Raising a lower bound one Pauli string at a time: 8 electrons in 8 orbitals of the molecule B=C=N

The molecule CH₂BN (SMILES B=C=N). It lies in the xy plane. Bond lengths in Å: B–C 1.38; B–H4 1.14. We keep 8 electrons in 8 delocalized RHF/cc-pVDZ orbitals, named by their main parts, and freeze the other 12. Filled in the mean field: 1 = σ(B–C), 2 = σ(B–H4), 3 = sp(N) − π(B–C), 4 = sp(N) + π(B–C). Empty: 5 = pz(B), 6 = π*(B–C), 7 = σ*(B–H4) + σ*(B–C), 8 = σ*(B–H4) − σ*(B–C).

We keep only the states in which each of the orbital pairs (1, 8), (2, 7) and (4, 6) holds one up and one down electron. Orbital 3 stays full. Orbital 5 stays empty. Each electron is then a qubit, which is 0 in the first orbital of its pair and 1 in the second. Qubits 1, 2 and 3 are the pairs' up electrons, and 4, 5 and 6 their down electrons. Leaving out states can only raise the energy, so a lower bound for these qubits is not one for the whole active space. In Pauli strings, with rounded coefficients in millihartree and without its constant or any very small terms, H is defined as the average of this sum and its image under the exchange of qubits 1 ↔ 4, 2 ↔ 5 and 3 ↔ 6:
3 X1 − 1500 Z1 − 27 X2 − 687 Z2 + 14 X3 − 331 Z3 − 66 X1X2 + 10 X1Z2 − 30 Y1Y2 + 10 Z1X2 − 49 Z1Z2 − 73 X1X3 − 6 X1Z3 + 13 Y1Y3 − 39 Z1X3 − 14 Z1Z3 + 74 X1X4 + 23 X1Z4 + 28 Z1Z4 + 30 X1X5 − 10 X1Z5 + 40 Z1X5 − 23 Z1Z5 − 116 X1X6 − 21 X1Z6 − 45 Z1X6 + 10 Z1Z6 − 28 X2X3 + 6 X2Z3 + 5 Y2Y3 + 31 Z2X3 − 3 Z2Z3 + 95 X2X5 − 26 X2Z5 + 19 Z2Z5 − 7 X2X6 − 2 X2Z6 + 22 Z2X6 − 2 Z2Z6 + 108 X3X6 + 17 X3Z6 + 8 Z3Z6

E₀ is the lowest eigenvalue of this H. Its energy is linear in the moments, the expectation values of Pauli strings. As H is real, we can take the state to be real, so that strings with an odd number of Y's have moment zero. We also average the state over the exchange, so that a string and its image have the same moment. Minimizing ⟨H⟩ over all values of the moments that meet a chosen set of necessary conditions is a semidefinite program, and gives a lower bound (the moment or sum-of-squares hierarchy, or bootstrap).

The conditions that we impose are:
- Box bounds: every moment is within ±1.
- The square O†O has ⟨O†O⟩ ≥ 0 for every real combination O of the operators in a chosen basis, so that their moment matrix ⟨A†B⟩ is positive semidefinite. The basis can hold 1 and any string on one or two qubits, times i if it has an odd number of Y's. Products follow from X² = Y² = Z² = 1, XY = iZ, YZ = iX and ZX = iY. A moment enters the program when it first appears in H or in a condition, so a larger basis can bring new unknowns. So we test a candidate on the known part of its matrix, leaving out the operators whose products with it are new moments.

This H is small enough to diagonalize, so we do that first. To make a trial state, we take the main kets of the exact lowest state, and optimize and round their amplitudes. This trial state, which we don't normalize, gives an upper bound. Its kets give the qubits in order, with Z = 1 on 0 and Z = −1 on 1.
ψ = 200|000000⟩ − 30|001001⟩ − 12|010010⟩ − 5|100100⟩ + 5|001100⟩ + 5|100001⟩ + 3|101000⟩ + 3|011000⟩ + 3|000101⟩ + 3|000011⟩ + 2|110000⟩ − 2|010100⟩ − 2|100010⟩ + 2|000110⟩ + 2|011011⟩
Its energy is U ≈ −2573.114, and its correlation energy, counted from its first ket, is 29. By the gap we mean U minus the lower bound, and by a gain or loss a rise or fall of the lower bound. We also use E₀ to judge our progress and decide when to stop.

We start with these operators in the basis:
Basis: 1, Z1, Z2, Z3, Z4, Z5, Z6, X1X2, Z1Z2, X1X3, Z1X3, X1X4, Z1X5, X1X6, Z1X6, Z2X3, X2Z4, X2X5, X3X4, X3Z4, X3X6, X4X5, Z4Z5, X4X6, Z4X6, Z5X6
The bound is then −2688.7.

At each step we look for single operators or small groups that would rule out the current minimizer, and shortlist them, mainly by cheap estimates that use ψ. We try each candidate by solving again, and keep the one that raises the bound most per operator. Those that we show or work through are picked afterwards: the winner, and a sample that favours large gains and violations. Choices are made before rounding, and ties or very near ties are broken arbitrarily. Gains, losses and computed bounds follow from the rounded gaps, so a very small gain or loss shows as zero. Moments, matrix entries, weights and other diagnostics are each rounded from unrounded values, so they can disagree in the last digits, or show as zero when small. Numbers are computed in floating point unless they are called proved. Proved bounds are rounded outwards, and the windows between them come from the printed numbers, as do percentages. By the minimizer we mean the optimal moments, taken near their analytic centre if they aren't unique.

The dual solution is a certificate: it writes ⟨H⟩ as the bound plus nonnegative terms, such as weighted squares. A term's slack is its value in ψ, so the slacks add up to the gap and show where the bound, or ψ, falls short. In a tight certificate, an operator's square can therefore have a large weight only if the operator nearly annihilates ψ. A certificate's split into squares isn't unique, so squares that we quote in different places can come from different splits.

Step 1. The gap is 115.6. We try 29 candidates, and show 10.
(a) The minimizer has ⟨X1Z3⟩ = 1 (0.00 in ψ; coefficient −6 in ⟨H⟩, counting every term with this moment), ⟨X1Z6⟩ = 1 (0.00 in ψ; coefficient −21 in ⟨H⟩), ⟨X3Z6⟩ = −1 (0.00 in ψ; coefficient 17 in ⟨H⟩), ⟨X1X3⟩ = 0.03, ⟨X1X4⟩ = −0.08 and ⟨X1X6⟩ = 0.06. For O = iY3 + 0.6 X1X3 + 0.6 X3X4 − 0.6 X3X6,
⟨O†O⟩ = 2.08 − 1.2⟨X1Z3⟩ − 1.2⟨X1Z6⟩ + 1.2⟨X3Z6⟩ + 0.72⟨X1X4⟩ − 0.72⟨X1X6⟩ − 0.72⟨X1X3⟩ = 2.08 (diagonal) − 3.72 (cross terms) = −1.64, against 2.0 in ψ.
Adding iY3 would constrain ⟨X1Z6⟩, ⟨X3Z6⟩ and ⟨X1Z3⟩, whose box-bound terms have slack 21 + 17 + 6 = 44. It gains 44.8.
(b) The minimizer has ⟨X1⟩ = −1 (0.00 in ψ; coefficient 3 in ⟨H⟩) and ⟨Z3⟩ = 0.95. For O = Z3 + X1Z3 − 1,
⟨O†O⟩ = 3 + 2⟨X1⟩ − 2⟨Z3⟩ − 2⟨X1Z3⟩ = 3.00 − 2.00 − 1.90 − 2.00 = −2.90, against 1.1 in ψ.
Adding X1Z3 would bring in 11 new moments, and constrain ⟨X1Z6⟩, ⟨X3Z6⟩, ⟨Y1Y3⟩, ⟨X1Z3⟩ and 2 more, whose box-bound terms have slack 21 + 17 + 13 + 6 + 9 = 66. It gains 35.1.
Gains from other candidates: X1 and X4 → 26.4; iY6 → 44.8; Y1Y3 → 23.8; X1Z4 and Z3Z4 → 32.5; X1Z6 → 34.3; Z1Z6 → 22.2; Z3X4 → 34.3; X4Z6 → 35.1.
We keep iY3. To see why iY3 and X3Z4 go together, note that iY3|000000⟩ = −X3Z4|000000⟩. So this ket of ψ is annihilated by iY3 + X3Z4. Its square averages to 0.094 in ψ, against 1.0 for iY3 alone. The new certificate has iY3 in the square of Z4 − 0.84 Z1 + 0.67 iY3 + 0.55 X3Z4 + …, with weight 83.

Step 2. The gap is 70.8. We try 29 candidates, and show 10.
Terms with most slack, taking at most one from each block: the square of X2X5 + 0.66 X1X2 + 0.65 Z1 + 0.64 X4X5 + … with weight 10 has 21; 13(1 + ⟨Y1Y3⟩) has 13.
(a) The minimizer has ⟨X2Z3⟩ = −1 (0.00 in ψ; coefficient 6 in ⟨H⟩), ⟨X2Z6⟩ = 1 (0.00 in ψ; coefficient −2 in ⟨H⟩) and ⟨Z3Z6⟩ = 0.99. For O = X2 + Z3 − Z6,
⟨O†O⟩ = 3 + 2⟨X2Z3⟩ − 2⟨X2Z6⟩ − 2⟨Z3Z6⟩ = 3.00 − 2.00 − 2.00 − 1.98 = −2.98, against 1.0 in ψ.
Adding X2 would bring in 12 new moments, and constrain ⟨X2Z3⟩, ⟨X1⟩ and ⟨X2Z6⟩, whose box-bound terms have slack 6 + 3 + 2 = 11. It gains 13.2.
(b) The minimizer has ⟨X1X5⟩ = −0.90 (−0.02 in ψ; coefficient 30 in ⟨H⟩) and ⟨Z1Z2⟩ = 0.98. For O = X4X5 + 0.7 X1X4 + 0.7 Y4Y5,
⟨O†O⟩ = 1.98 + 1.4⟨X1X5⟩ − 1.4⟨Z1Z2⟩ = 1.98 − 1.26 − 1.37 = −0.65, against 0.57 in ψ.
Adding Y4Y5 would bring in 12 new moments. It gains 26.1.
Gains from other candidates: X5 → 13.1; Y1Y2 → 25.9; iX1Y3 → 19.5; Y1Y4 → 21.1; X2Z3, X2Z6 and Z3Z6 → 15.6; iY2X4 → 22.3; iY4X6 → 16.8; Y5Y6 → 10.8.
We keep Y4Y5. Note that Y4Y5|000000⟩ = −X4X5|000000⟩. So this ket of ψ is annihilated by Y4Y5 + X4X5. Its square averages to 0.022 in ψ, against 1.0 for Y4Y5 alone. The new certificate has Y4Y5 in the square of Y4Y5 + 0.97 X4X5 + 0.92 Z4Z5 − 0.79 Z5 + …, with weight 67.

Step 3. The gap is 44.7. We try 30 candidates, and show 9.
Terms with most slack: 13(1 + ⟨Y1Y3⟩) has 13; the square of Y4Y5 + 0.98 X4X5 − 0.83 Z5 + 1.56 + … with weight 44 has 8; 6.0(1 + ⟨X2Z3⟩) has 6.
(a) The minimizer has ⟨X2Z3⟩ = −1 (0.00 in ψ; coefficient 6 in ⟨H⟩), ⟨Y2Y3⟩ = −1 (−0.03 in ψ; coefficient 5 in ⟨H⟩), ⟨Y1Y3⟩ = −1 (−0.04 in ψ; coefficient 13 in ⟨H⟩), ⟨Y1Y2⟩ = −0.02 and ⟨Z2X3⟩ = −0.01. For O = Y5Y6 + 0.6 Y4Y5 + 0.6 Z5X6 + 0.6,
⟨O†O⟩ = 2.08 + 1.2⟨Y1Y3⟩ + 1.2⟨X2Z3⟩ + 1.2⟨Y2Y3⟩ + 0.72⟨Y1Y2⟩ + 0.72⟨Z2X3⟩ = 2.08 − 1.20 − 1.20 − 1.20 − 0.01 − 0.01 = −1.54, against 2.0 in ψ.
Adding Y5Y6 would bring in 13 new moments, and constrain ⟨Y1Y3⟩, ⟨X2Z3⟩ and ⟨Y2Y3⟩, whose box-bound terms have slack 12.5 + 6.0 + 4.9 = 23.4. It gains 23.0.
(b) The minimizer has ⟨X1⟩ = −1 (0.00 in ψ; coefficient 3 in ⟨H⟩). For O = iY1X3 − 0.7 Z3 + 0.7 Z1X3,
⟨O†O⟩ = 1.98 + 1.4⟨Y1Y3⟩ + 1.4⟨X1⟩ = 1.98 − 1.40 − 1.40 = −0.82, against 1.9 in ψ.
Adding iY1X3 would bring in the new moments ⟨X1X3X5⟩, ⟨X1X3X6⟩ and ⟨Z1X2X3⟩, and constrain ⟨Y1Y3⟩ and ⟨X1⟩, whose box-bound terms have slack 12.5 + 3.0 = 15.5. It gains 17.3.
Gains from other candidates: X2 → 16.2; X5 → 16.4; Y1Y3 and iZ1Y3 → 17.1; Y2Y3 → 10.7; iX3Y4 → 5.3; iX4Y6 → 13.6; X4Z6 → 20.8.
We keep Y5Y6.

If a square averages to −v at the minimizer, forcing it up to zero should raise the bound by about kv²/2, where k is its stiffness. A new operator often gains more than that, since it allows other squares too. One extra solve gives the stiffness of every square: 1/k = gᵀ(∇²Φ)⁻¹g, where g is the gradient of that average with respect to the independent moments, and Φ = −μ Σ log det is the interior-point solver's barrier, summed over the blocks and scalar inequalities, at the central path's point with μ = gap/200. These estimates can be a poor guide, so we leave them out at steps where box bounds account for much of the gap.

Step 4. The gap is 21.72. We try 30 candidates, and show 7.
Terms with most slack: the square of Y4Y5 + 0.98 X4X5 − 0.71 Z5 + 1.56 + … with weight 43 has 7; 3.0(1 + ⟨X1⟩) has 3.0.
The off-diagonal moments that lower the minimizer's energy most, relative to ψ, are ⟨Z1X2⟩ = −0.80 (0.00 in ψ; coefficient 10 in ⟨H⟩), ⟨X2⟩ = 0.16 (0.00 in ψ; coefficient −27 in ⟨H⟩) and ⟨X2X5⟩ = −0.16 (−0.12 in ψ; coefficient 95 in ⟨H⟩).
add | lowest eigenvector of the enlarged matrix | eigenvalue −v | eigenvector's square in ψ | k | kv²/2 | gain
X2 | 0.6 X2 − 0.5 Z6 + 0.4 Z1 − 0.3 X2Z4 + … | −1.3 | 0.22 | 26 | 22 | 10.59
iY2 | 0.6 Z1Z2 + 0.6 iY2 + 0.5 X2Z4 + 0.2 X2X5 + … | −0.73 | 0.086 | 29 | 7.7 | 8.70
X5 | 0.6 X5 − 0.4 Z3 + 0.4 Z4 + 0.3 X4X5 + … | −1.4 | 0.18 | 28 | 27 | 10.76
iY6, iX1Y6 | 0.6 iX1Y6 + 0.6 iY6 + 0.4 X1X6 + 0.3 Z1X6 + … | −0.66 | 0.12 | 120 | 26 | 4.01
X1Z5 | 0.8 Z5 + 0.5 X1Z5 − 0.2 Z4Z5 − 0.2 + … | −0.57 | 0.28 | 120 | 19 | 3.85
iY1X6 | 0.6 Z1X6 + 0.6 iY1X6 + 0.4 X1X6 − 0.3 Z5X6 + … | −0.70 | 0.076 | 140 | 34 | 4.51
Y3Y4, iY3Z4 | 0.6 iY3Z4 − 0.6 Y3Y4 − 0.3 X3X4 + 0.3 X3Z4 + … | −0.71 | 0.10 | 130 | 33 | 4.91
We keep X5. Note that X5|000000⟩ = Z1X5|000000⟩. So this ket of ψ is annihilated by X5 − Z1X5. Its square averages to 0.007 in ψ, against 1.0 for X5 alone. The new certificate has X5 in the square of Z2 − 0.78 X5 + 0.71 Z1X5 − 0.37 Z4 + …, with weight 12, and its cross terms with X5 supply 6.7 of the coefficient 10 of ⟨Z1X2⟩ in ⟨H⟩.

Step 5. The gap is 10.96. We try 29 candidates, and show 10.
(a) The minimizer has ⟨Z1X3X6⟩ = −0.343 (−0.29 in ψ; coefficient 0 in ⟨H⟩) and ⟨Z3⟩ = 0.951. For O = X3 + 0.9 iY3 + 0.34 Z1X6,
⟨O†O⟩ = 1.9256 − 1.8⟨Z3⟩ + 0.68⟨Z1X3X6⟩ = 1.9256 − 1.7118 − 0.2332 = −0.0194, against 0.0094 in ψ.
Adding X3 would bring in 5 new moments, and give the enlarged matrix the lowest eigenvalue −0.050, whose eigenvector's square has stiffness 480, which suggests a gain of 0.60. It gains 2.19.
(b) The minimizer has ⟨X2X3⟩ = 0.123 (0.03 in ψ; coefficient −28 in ⟨H⟩), ⟨Y2Y3⟩ = 0.000 (−0.030 in ψ; coefficient 5 in ⟨H⟩), ⟨Z1Z5⟩ = 0.980 and ⟨Z2Z3⟩ = 0.935. For O = iY2 + X2Z4 − 0.7 iY3 − 0.7 Z2X3,
⟨O†O⟩ = 2.98 − 2⟨Z1Z5⟩ − 1.4⟨Y2Y3⟩ − 1.4⟨X2X3⟩ − 0.98⟨Z2Z3⟩ = 2.980 − 1.960 + 0.000 − 0.172 − 0.916 = −0.068, against 0.074 in ψ.
Adding iY2 would give eigenvalue −0.12 and stiffness 12, so we expect 0.09. It gains 3.47.
Gains from other candidates: X4 and iZ1Y4 → 3.31; iX1Y2, Y1Y2 and iY3X6 → 1.39; Y1Y6 → 1.73; Z2X5 → 2.08; iX3Y6 → 1.30; iY3X6 → 1.25; Y4Y6 → 2.86; X5X6 → 2.25.
We keep iY2. Note that iY2|000000⟩ = −X2Z4|000000⟩. So this ket of ψ is annihilated by iY2 + X2Z4. Its square averages to 0.022 in ψ, against 1.0 for iY2 alone. The new certificate has iY2 in the square of Z4 − 0.77 X2Z4 − 0.77 iY2 − 1.75 + …, with weight 25.

Step 6. The gap is 7.49. We try 31 candidates, and show 9.
Terms with most slack: the square of Z5 − 0.41 Y4Y5 − 0.39 X4X5 − 0.79 + … with weight 281 has 2.3.
(a) The minimizer has ⟨X1X2X3X6⟩ = 0.64 (0.00 in ψ; coefficient 0 in ⟨H⟩) and ⟨Z3⟩ = 0.95. For O = X3X6 + 0.8 iX3Y6 − 0.6 X1X2,
⟨O†O⟩ = 2 − 1.6⟨Z3⟩ − 1.2⟨X1X2X3X6⟩ = 2.00 − 1.52 − 0.77 = −0.29, against 0.48 in ψ.
Adding iX3Y6 would bring in the new moments ⟨Y3Y6⟩, ⟨Y2X3Y6⟩ and ⟨Z2Z3X6⟩, and give eigenvalue −0.38 and stiffness 1.5, so we expect 0.11. It gains 1.10.
(b) The minimizer has ⟨X1X3X4X6⟩ = −0.26 (0.01 in ψ; coefficient 0 in ⟨H⟩), ⟨Z3⟩ = 0.950, ⟨X1X4⟩ = −0.08 and ⟨X3X6⟩ = −0.30. For O = X3X4 + 0.9 iY3X4 + 0.3 X1X6 + 0.3 X4X6,
⟨O†O⟩ = 1.99 − 1.8⟨Z3⟩ + 0.6⟨X1X3X4X6⟩ + 0.6⟨X3X6⟩ + 0.18⟨X1X4⟩ = 1.990 − 1.710 − 0.156 − 0.180 − 0.014 = −0.070, against 0.095 in ψ.
Adding iY3X4 would bring in 8 new moments, and give eigenvalue −0.11 and stiffness 88, so we expect 0.53. It gains 1.99.
Gains from other candidates: X1 and iY1Z4 → 3.76; X1Z5 → 1.15; Y1Y6 → 1.78; Y3Y4 → 1.78; Z3X5 → 1.69; iY3X6 → 1.09; X5X6 → 0.22.
We keep iY3X4. Note that iY3X4|000000⟩ = −X3X4|000000⟩. So this ket of ψ is annihilated by iY3X4 + X3X4. Its square averages to 0.092 in ψ, against 1.0 for iY3X4 alone. The new certificate has iY3X4 in the square of X3X4 + 0.96 iY3X4 + 0.32 iY3 + 0.32 X3Z4 + …, with weight 29.

Step 7. The gap is 5.50. We try 30 candidates, and show 8.
Terms with most slack: the square of Z5 − 0.4 Z4Z5 − 0.36 Y4Y5 − 0.78 + … with weight 427 has 1.9.
(a) The minimizer has ⟨X1X2X3X6⟩ = 0.54 (0.00 in ψ; coefficient 0 in ⟨H⟩) and ⟨Z3⟩ = 0.95. For O = X3X6 + 0.9 iY3X6 − 0.5 X1X2,
⟨O†O⟩ = 2.06 − 1.8⟨Z3⟩ − ⟨X1X2X3X6⟩ = 2.060 − 1.710 − 0.540 = −0.190, against 0.35 in ψ.
Adding iY3X6 would bring in 4 new moments, and give eigenvalue −0.24 and stiffness 2.1, so we expect 0.06. It gains 0.69.
(b) The minimizer has ⟨X1Z5⟩ = 0.10 (0.00 in ψ; coefficient −10 in ⟨H⟩), ⟨Z1⟩ = 0.99, ⟨Z1Z2⟩ = 0.99 and ⟨X1Z4⟩ = −0.01. For O = X3X4 + 0.9 Z1X3 − 0.9 Z2X3 + 0.9 iX3Y4,
⟨O†O⟩ = 3.43 + 1.8⟨X1Z4⟩ − 1.8⟨X1Z5⟩ − 1.8⟨Z1⟩ − 1.62⟨Z1Z2⟩ = 3.430 − 0.018 − 0.180 − 1.782 − 1.604 = −0.154, against 0.033 in ψ.
Adding iX3Y4 would bring in the new moments ⟨X1X3X6⟩ and ⟨Y1Y5X6⟩, and give eigenvalue −0.073 and stiffness 580, so we expect 1.5. It gains 1.78.
Gains from other candidates: X4 and iZ2Y4 → 1.80; iY1X6 → 1.62; X2X4 → 1.59; Z2X5 → 1.10; iX3Y6 → 0.84; X5X6 → 0.23.
We keep iX3Y4. The new certificate has iX3Y4 in the square of X3X4 + 0.99 iX3Y4 − 0.32 Z4 + 0.15 Z3 + …, with weight 156, and its cross terms with iX3Y4 supply −99 of the coefficient −116 of ⟨X1X6⟩ in ⟨H⟩.

Step 8. The gap is 3.72. We try 30 candidates, and show 9.
Off the diagonal, the energy is lowered most by ⟨X1X5⟩ = −0.09 (−0.02 in ψ; coefficient 30 in ⟨H⟩), ⟨X1X6⟩ = 0.058 (0.043 in ψ; coefficient −116 in ⟨H⟩) and ⟨X1X4⟩ = −0.069 (−0.048 in ψ; coefficient 74 in ⟨H⟩).
add | eigenvector | −v | in ψ | k | kv²/2 | gain
iX1Y2 | 0.7 X1X2 + 0.5 iX1Y2 − 0.4 Y5Y6 + 0.2 iY3X4 + … | −0.37 | 0.26 | 1.0 | 0.07 | 0.33
Y1Y2 | 0.5 X1X2 + 0.5 Y1Y2 − 0.5 iY2 − 0.5 X2Z4 + … | −0.024 | 0.010 | 2300 | 0.66 | 0.52
iY1X3 | 0.6 X1X3 + 0.5 iY1X3 + 0.4 Z5X6 + 0.2 Z2X3 + … | −0.091 | 0.11 | 9.3 | 0.04 | 0.74
Y1Y3 | 0.5 Z2X3 + 0.5 X1X3 + 0.5 Y1Y3 − 0.3 Z1X3 + … | −0.043 | 0.0080 | 290 | 0.27 | 0.38
iX2Y4 | 0.7 Z4 − 0.4 X4X5 − 0.4 Y4Y5 + 0.1 iX2Y4 + … | −0.013 | 0.0083 | 8800 | 0.74 | 1.53
iY2X5 | 0.6 iY2X5 − 0.6 iY3X4 + 0.4 X2X5 − 0.4 X3X4 + … | −0.46 | 0.081 | 0.84 | 0.09 | 0.82
X3Z5 | 0.6 X3Z5 + 0.4 X3X4 + 0.4 iX3Y4 − 0.3 Z2X3 + … | −0.041 | 0.0077 | 780 | 0.66 | 0.57
iY4Z5 | 0.7 Z4 − 0.3 X3Z4 − 0.3 Z1 + 0.08 iY4Z5 + … | −0.0060 | 0.0074 | 13000 | 0.23 | 0.46
Z4X5 | 0.6 Z4X5 + 0.5 Y4Y5 + 0.5 X4X5 − 0.3 X5 + … | −0.032 | 0.0083 | 1700 | 0.87 | 0.59
We keep iX2Y4.

Step 9. The gap is 2.188. We try 29 candidates, and show 10.
Terms with most slack: the square of Y4Y5 + X4X5 − 0.51 Z5 + 0.27 X3X4 + … with weight 61 has 0.6.
(a) The minimizer has ⟨Y1Y3⟩ = −0.093 (−0.04 in ψ; coefficient 13 in ⟨H⟩), ⟨Z1⟩ = 0.996, ⟨Z3Z6⟩ = 0.990 and ⟨X1X3Z6⟩ = 0.031. For O = iY4X6 + 0.9 Z3 − 0.9 Z6 + 0.9 X4X6,
⟨O†O⟩ = 3.43 + 1.8⟨Y1Y3⟩ − 1.8⟨Z1⟩ − 1.62⟨Z3Z6⟩ + 1.62⟨X1X3Z6⟩ = 3.430 − 0.167 − 1.793 − 1.604 + 0.050 = −0.084, against 0.013 in ψ.
Adding iY4X6 would bring in the new moment ⟨Y1X3Y5⟩, and give eigenvalue −0.077 and stiffness 66, so we expect 0.20. It gains 0.959.
(b) The minimizer has ⟨X1X2Y5Y6⟩ = 0.69 (0.00 in ψ; coefficient 0 in ⟨H⟩) and ⟨Z2⟩ = 0.99. For O = X1X2 + 0.8 iX1Y2 − 0.6 Y5Y6,
⟨O†O⟩ = 2 − 1.6⟨Z2⟩ − 1.2⟨X1X2Y5Y6⟩ = 2.00 − 1.58 − 0.83 = −0.41, against 0.42 in ψ.
Adding iX1Y2 would bring in 6 new moments, and give eigenvalue −0.27 and stiffness 0.75, so we expect 0.027. It gains 0.195.
Gains from other candidates: iY1 and X1Z2 → 0.880; iY5 → 0.355; iY1X2 → 0.439; Y1Y3 → 0.807; iY2X5 → 0.223; X3Z5 → 0.470; iY3Z5 → 0.403; Y4Y6 → 0.907.
We keep iY4X6. The new certificate has iY4X6 in the square of Z4 − 0.76 iY4X6 − 0.64 X4X6 − 0.96 + …, with weight 61.

Step 10. The gap is 1.229. We try 29 candidates, and show 8.
Terms with most slack: the square of iY3 + 0.79 X3Z4 + 0.69 Z3 − 0.89 + … with weight 32 has 0.37.
Off the diagonal, the energy is lowered most by ⟨X2X5⟩ = −0.128 (−0.120 in ψ; coefficient 95 in ⟨H⟩), ⟨X3Z6⟩ = −0.04 (0.00 in ψ; coefficient 17 in ⟨H⟩) and ⟨X2X3⟩ = 0.047 (0.029 in ψ; coefficient −28 in ⟨H⟩).
add | eigenvector | −v | in ψ | k | kv²/2 | gain
X3 | 0.6 X3 + 0.6 Z6 − 0.2 Z1X3 − 0.2 X3Z4 + … | −0.024 | 0.0021 | 390 | 0.11 | 0.181
X6 | 0.6 Z3 + 0.6 X6 − 0.2 Z4X6 − 0.2 Z1X6 + … | −0.025 | 0.0023 | 390 | 0.12 | 0.178
iX1Y2 | 0.6 X1X2 + 0.6 iX1Y2 + 0.3 iY3X4 + 0.3 X3X4 + … | −0.12 | 0.070 | 0.87 | 0.006 | 0.045
Z1Z3 | 0.6 Z1Z3 − 0.5 X5 + 0.5 Z1X5 − 0.2 Z3 + … | −0.025 | 0.0035 | 340 | 0.11 | 0.111
iY2X5 | 0.6 iY2X5 − 0.5 iY3X4 + 0.5 X2X5 − 0.4 X3X4 + … | −0.22 | 0.026 | 0.32 | 0.008 | 0.038
iX3Y6 | 0.5 iX3Y6 + 0.5 X3X6 + 0.4 X5 − 0.4 Z1X5 + … | −0.036 | 0.0046 | 220 | 0.14 | 0.231
X3Z6 | 0.6 X3Z6 − 0.3 X3X4 − 0.3 iX3Y4 + 0.5 + … | −0.028 | 0.0035 | 560 | 0.22 | 0.259
iY3X6 | 0.5 iY3X6 + 0.5 X3X6 + 0.5 X5 − 0.5 Z1X5 + … | −0.035 | 0.0044 | 200 | 0.12 | 0.191
We keep X3Z6.

Step 11. The gap is 0.970. We try 29 candidates, and show 6.
add | eigenvector | −v | in ψ | k | kv²/2 | gain
X2X3 | 0.4 iY3 − 0.4 Z1Z2 − 0.05 X2X3 + 0.3 + … | −0.0017 | 0.0020 | 55000 | 0.079 | 0.150
Y2Y4 | 0.5 iX2Y4 − 0.5 Y2Y4 + 0.4 Z4Z5 + 0.4 Z4 + … | −0.017 | 0.0010 | 220 | 0.032 | 0.083
iY2X5 | 0.5 iY2X5 + 0.5 X2X5 − 0.4 iY3X4 − 0.4 X3X4 + … | −0.047 | 0.0054 | 0.57 | 0.001 | 0.056
Z2X5 | 0.6 Z2X5 − 0.6 X3X4 − 0.3 X5 − 0.3 iX3Y4 + … | −0.024 | 0.0013 | 12 | 0.003 | 0.016
iY3X6 | 0.5 iY3X6 + 0.5 X3X6 + 0.5 X5 − 0.4 Z1X5 + … | −0.032 | 0.0059 | 170 | 0.087 | 0.108
iX4Y5 | 0.6 iX4Y5 − 0.4 Z2X3 + 0.4 X3Z6 + 0.3 X4X5 + … | −0.039 | 0.010 | 9.0 | 0.007 | 0.136
We keep X2X3.

Step 12. The gap is 0.820. We try 29 candidates, and show 10.
Terms with most slack: the square of X3X4 + 0.8 iX3Y4 + 0.39 Z6 − 1.09 + … with weight 117 has 0.20.
Off the diagonal, the energy is lowered most by ⟨X2X5⟩ = −0.127 (−0.120 in ψ; coefficient 95 in ⟨H⟩), ⟨X1X6⟩ = 0.047 (0.043 in ψ; coefficient −116 in ⟨H⟩), ⟨Z2X3⟩ = −0.014 (0.000 in ψ; coefficient 31 in ⟨H⟩) and ⟨Z2X6⟩ = −0.020 (0.000 in ψ; coefficient 22 in ⟨H⟩).
add | eigenvector | −v | in ψ | k | kv²/2 | gain
X4, iY4 | 0.5 iY4 + 0.5 X4 + 0.4 X2Z4 + 0.4 iY2 + … | −0.0088 | 0.0025 | 1500 | 0.058 | 0.190
Y1Y4 | 0.5 X1X4 + 0.5 Y1Y4 + 0.5 X4X5 + 0.5 Y4Y5 + … | −0.0079 | 0.0013 | 1300 | 0.041 | 0.062
iY2X3 | 0.7 X2X3 + 0.6 iY2X3 − 0.4 Y5Y6 + 0.1 Z5X6 + … | −0.19 | 0.18 | 0.30 | 0.005 | 0.118
iZ2Y4, iY4Z5 | 0.5 iY4Z5 − 0.5 iZ2Y4 + 0.4 iX3Y4 + 0.4 Z4 + … | −0.0041 | 0.0013 | 6400 | 0.054 | 0.100
Y2Y5 | 0.5 X2X5 + 0.5 Y2Y5 + 0.5 X4X5 + 0.5 Y4Y5 + … | −0.0074 | 0.0028 | 1300 | 0.036 | 0.053
iX3Y6 | 0.5 iX3Y6 + 0.5 X3X6 + 0.4 X5 − 0.4 Z1X5 + … | −0.030 | 0.0087 | 180 | 0.081 | 0.131
iY3X6 | 0.5 iY3X6 + 0.5 X3X6 + 0.4 X5 − 0.4 Z1X5 + … | −0.030 | 0.0088 | 170 | 0.077 | 0.159
iX4Y5 | 0.6 iX4Y5 − 0.5 Z2X3 + 0.4 X3Z6 − 0.3 Y4Y5 + … | −0.064 | 0.013 | 11 | 0.023 | 0.100
X5X6 | 0.7 Y5Y6 + 0.6 X5X6 − 0.4 X2X3 + 0.1 X1X2 + … | −0.24 | 0.21 | 0.29 | 0.008 | 0.104
iX5Y6 | 0.7 Y5Y6 − 0.6 iX5Y6 − 0.4 X2X3 − 0.2 X3Z6 + … | −0.22 | 0.17 | 0.36 | 0.009 | 0.077
We keep iY3X6. The new certificate has iY3X6 in the square of iY3X6 + 0.93 X3X6 + 0.75 iY4X6 + 0.26 Z3 + …, with weight 41, and its cross terms with iY3X6 supply 21 of the coefficient 108 of ⟨X3X6⟩ in ⟨H⟩.

Step 13. The gap is 0.661. We try 29 candidates, and show 8.
add | eigenvector | −v | in ψ | k | kv²/2 | gain
iX1Y2 | 0.6 X1X2 + 0.5 iX1Y2 + 0.3 X3Z6 + 0.3 iY3X4 + … | −0.053 | 0.026 | 3.0 | 0.004 | 0.039
iY2X3 | 0.7 X2X3 + 0.6 iY2X3 − 0.3 Y5Y6 + 0.07 Z5X6 + … | −0.12 | 0.12 | 0.43 | 0.003 | 0.096
X2X4 | 0.5 X2X4 + 0.5 iX2Y4 − 0.3 Z1Z2 + 0.3 Z5 + … | −0.021 | 0.0025 | 220 | 0.049 | 0.079
Y2Y4 | 0.5 iX2Y4 − 0.5 Y2Y4 + 0.4 Z4Z5 + 0.3 Z4 + … | −0.017 | 0.0011 | 270 | 0.039 | 0.075
Z2X4, iZ2Y4 | 0.5 Z2X4 + 0.5 iZ2Y4 + 0.4 iY2 + 0.4 X2Z4 + … | −0.0071 | 0.0016 | 1900 | 0.048 | 0.114
iY2X5 | 0.6 iY2X5 − 0.5 iY3X6 + 0.4 X2X5 − 0.4 X3X6 + … | −0.29 | 0.033 | 0.22 | 0.009 | 0.040
X3X5 | 0.4 X4X5 + 0.4 Y4Y5 − 0.3 iY3X6 − 0.04 X3X5 + … | −0.0017 | 0.0024 | 14000 | 0.020 | 0.119
iX5Y6 | 0.7 Y5Y6 − 0.6 iX5Y6 − 0.3 X2X3 + 0.1 X1X2 + … | −0.13 | 0.12 | 0.42 | 0.004 | 0.030
We keep X3X5.

Step 14. The gap is 0.542. We try 30 candidates, and show 9.
Terms with most slack: the square of X3X4 + 0.95 iX3Y4 + 0.22 Z2 − 0.79 + … with weight 340 has 0.15.
add | eigenvector | −v | in ψ | k | kv²/2 | gain
iX1Y2 | 0.5 X1X2 + 0.5 iX1Y2 + 0.4 X3Z6 + 0.3 X3X4 + … | −0.040 | 0.013 | 3.8 | 0.003 | 0.038
iY2X3 | 0.5 X2X3 + 0.5 iY2X3 − 0.4 Z4X6 + 0.3 Z5X6 + … | −0.018 | 0.0039 | 24 | 0.004 | 0.133
X2X4 | 0.5 X2X4 + 0.5 iX2Y4 − 0.4 Z2 + 0.3 Z5 + … | −0.019 | 0.0026 | 310 | 0.056 | 0.088
Y2Y4 | 0.5 iX2Y4 − 0.5 Y2Y4 + 0.5 Z4Z5 − 0.3 + … | −0.016 | 0.0008 | 450 | 0.058 | 0.078
Z2X4, iZ2Y4 | 0.5 Z2X4 + 0.5 iZ2Y4 + 0.5 iY2 + 0.4 X2Z4 + … | −0.0069 | 0.0015 | 1800 | 0.043 | 0.067
iX2Y5 | 0.6 iX2Y5 + 0.6 X2X5 − 0.3 X3Z6 − 0.2 X4X5 + … | −0.019 | 0.0086 | 110 | 0.020 | 0.057
iY2X5 | 0.5 iY2X5 + 0.5 X2X5 + 0.4 iY3X4 + 0.4 X3X4 + … | −0.046 | 0.0062 | 0.72 | 0.001 | 0.074
Y2Y5 | 0.5 X2X5 + 0.5 Y2Y5 + 0.5 X4X5 + 0.5 Y4Y5 + … | −0.0073 | 0.00085 | 1700 | 0.045 | 0.064
Z2X6 | 0.6 Z5X6 − 0.6 Z2X6 − 0.4 Z2X3 + 0.2 X5 + … | −0.0086 | 0.0058 | 210 | 0.008 | 0.040
We keep iY2X3.

Step 15. The gap is 0.409. We try 30 candidates, and show 10.
add | eigenvector | −v | in ψ | k | kv²/2 | gain
Z1Z4 | 0.6 Z1Z4 − 0.5 X3X6 − 0.5 iY3X6 − 0.2 + … | −0.0034 | 0.00049 | 1100 | 0.006 | 0.006
Y2Y3 | 0.6 X4X6 + 0.5 iY4X6 + 0.5 Y2Y3 − 0.2 iY2X3 + … | −0.072 | 0.029 | 1.3 | 0.003 | 0.025
iY2X4 | 0.5 iY3X6 + 0.5 iY2X4 − 0.5 iX2Y4 + 0.4 X3X6 + … | −0.085 | 0.0035 | 1.6 | 0.006 | 0.016
iX2Y5 | 0.6 iX2Y5 + 0.6 X2X5 + 0.2 X3Z4 + 0.2 Z1X6 + … | −0.015 | 0.0077 | 170 | 0.019 | 0.037
iY2X5 | 0.6 iY2X5 + 0.6 X2X5 − 0.4 X3X4 − 0.4 iY3X4 + … | −0.024 | 0.0066 | 0.82 | <0.001 | 0.043
Z2X5 | 0.6 X3X4 − 0.6 Z2X5 + 0.3 X5 + 0.3 iX3Y4 + … | −0.036 | 0.0016 | 12 | 0.008 | 0.033
X2X6, iY2X6, Y2Y6 | 0.6 iY2X6 + 0.5 iY3X4 − 0.5 iX3Y4 − 0.3 Y2Y6 + … | −0.091 | 0.0054 | 1.3 | 0.005 | 0.052
Y3Y6 | 0.6 Y3Y6 − 0.5 X2X3 − 0.5 iY2X3 − 0.3 iY3X6 + … | −0.0060 | 0.00023 | 300 | 0.005 | 0.005
iX4Y5 | 0.6 iX4Y5 − 0.5 Z2X3 + 0.3 X4X5 − 0.3 Y4Y5 + … | −0.041 | 0.014 | 8.8 | 0.007 | 0.040
iY4X5 | 0.7 iY4X5 − 0.5 Z2X3 + 0.3 X4X5 − 0.3 Y4Y5 + … | −0.042 | 0.015 | 9.2 | 0.008 | 0.039
We keep iY2X5.

With 15 operators added, the bound is −2573.480 and the gap is 0.366. We stop here, because little is left to gain in this way.

Putting every allowed operator into the basis would leave a gap of 0.256.

A cheaper search takes the candidate with the highest score per operator at each step, without trying the others. Let −v be the lowest eigenvalue that the candidate's block would have at the minimizer, and s the average in ψ of that eigenvector's square. From the same start, each score picks up to 13 operators, and stops sooner if it finds no candidate that fits. These are its picks, and the gap after each:
By the violation v: X1Z6 → 81.3; X5Z6 → 57.7; Z1Z3 → 28.43; iY6 → 21.11; Y4Y5 → 10.78; iY5 → 6.98; X3Z6 → 6.70; iX4Y5 → 6.57; X2 → 6.35; iX2Y5 → 4.26; iY1X6 → 3.10; iX4Y6 → 2.353; X2Z3 → 2.326.
By the relative violation v/(v + s): iX1Y3 → 96.3; Y1Y3 → 89.5; X3Z6 → 50.7; iY1X3 → 46.7; X2 → 36.4; X2Z3 → 30.6; iY2Z5 → 30.0; X5 → 29.90; Z4X5 → 23.48; Y4Y6 → 23.41; iY3Z5 → 22.96; X3 → 22.78; iZ4Y5 → 22.44.
By their product v²/(v + s): X2Z3 → 96.3; X3 → 76.8; iX1Y3 → 57.0; Y3Y4 → 35.5; iX2Y4 → 13.05; X2 → 7.86; Z3X6 → 6.17; iY4X5 → 3.98; iY5 → 2.516; iY2X5 → 2.266; X3Z5 → 1.675; X2Z5 → 1.566; iY4X6 → 1.368.
The search above left 0.542 after 13 operators.

The sum-of-squares certificate for the conditions that we chose, rounded to rational numbers and verified in exact arithmetic, proves E₀ ≥ −2573.481. These are some of its main squares:
weight | operator | slack
539 | X3X4 + 0.96 iX3Y4 − 0.08 X3X6 − 0.16 + … | 0.122
203 | X2X3 + 0.99 iY2X3 + 0.16 Z2 − 0.2 + … | 0.032
148 | Z4 + 0.13 X2X5 + 0.12 iY2X5 − 0.99 + … | 0.035
120 | Z3 + 0.2 iY3X6 − 0.1 X3X6 − 1.01 + … | 0.060
72 | Z2 − 0.28 X2X5 + 0.27 Z1 − 1.35 + … | 0.020
30 | X4X6 + 0.92 iY4X6 + 0.68 X3X6 + 0.64 iY3X6 + … | 0.041

With the trial state, we have proved −2573.481 ≤ E₀ ≤ −2573.114, a window of 0.367, or 1.3% of ψ's correlation energy. Our earlier diagonalization gave E₀ ≈ −2573.370, so the lower bound is off by 0.111 and the upper by 0.256.